Making a bootstrap see the offset charge of a Cooper-pair box with Josephson energy −cos φ − 0.5 sin 4φ

An island has H = 4(n − g)² + V in units of e²/2C, with V = −cos φ − 0.5 sin 4φ and offset charge g = 0.3. The phase has period 2π, and n = −i d/dφ counts Cooper pairs, with no cut-off. Bound the ground energy E₀.

Bounds, including those on the charging energy, ε and the shift, are rounded outwards (lower ones down, upper ones up). Gaps and percentages come from the printed numbers.

The charging energy is 4n² − 2.4n + 0.36. With u = exp(iφ), n − g has the same commutators as n, so squares alone can't prove more than the ground energy at g = 0. But charges are integers, which makes P = n(n − 1) nonnegative.

Subtracting
  0.9n(n − 1)
leaves the charging energy 3.1n² − 1.5n + 0.36, which is at least 0.1785 for all real n. Its offset can only raise the energy, so E₀ ≥ 0.1785 + min ε, where ε is the local energy of any exp F under 3.1n² + V. Take
  F = 0.26 cos φ + 0.01 sin 4φ
  ∂F = −0.26 sin φ + 0.04 cos 4φ
  ε = −0.10726 − 0.194 cos φ + 0.10478 cos 2φ − 0.03224 sin 3φ − 0.004 sin 4φ + 0.03224 sin 5φ − 0.00248 cos 8φ
A sum of squares proves ε ≥ −0.3, so E₀ ≥ −0.1215.

Level L imposes ⟨O†O⟩ ≥ 0 on products of up to L of V's exponentials, or up to L − 1 and one charge, and ⟨O†PO⟩ ≥ 0 on products of up to L − 1. The duals are checked exactly. The gap is the distance to the best upper bound, relative to the shift E₀(g) − E₀(0) ≈ 0.301.

L | free moments | lower bound without P | with P | gap | seconds
1 | 18 | −0.27 | −0.08 | 0.86 | 0.03
2 | 62 | −0.12377 | 0.17696 | 0.0026 | 0.4
3 | 110 | −0.12373575 | 0.17773222 | 5.3×10⁻⁷ | 3

A trial state with |n| ≤ 30 gives E₀ ≤ 0.17773238. At g = 0, the last bound without P and a similar trial state put E₀(0) in [−0.12373575, −0.12373574], so the shift lies in [0.30146796, 0.30146813]. At level 2 the heaviest term with P is about 2.2 O†PO, with O ≈ 0.1 + i − 0.1iu⁻¹, rounded to tenths and without any smaller terms.

kept at level 2 (selected cases) | lower bound | part of the full gain
no P | −0.1238 | 0%
only ⟨P⟩ ≥ 0 | 0.1084 | 77.2%
everything | 0.1769 | 100%

The last optimum without P has ⟨n⟩ = g and ⟨n(n − 1)⟩ = −0.18, which no integer charge allows.

As the offset varies:

g | E₀, from level 2 and a trial state
0.1 | [−0.08881, −0.08841]
0.2 | [0.01472, 0.01531]
0.4 | [0.3644, 0.3657]
0.5 | [0.4658, 0.4686]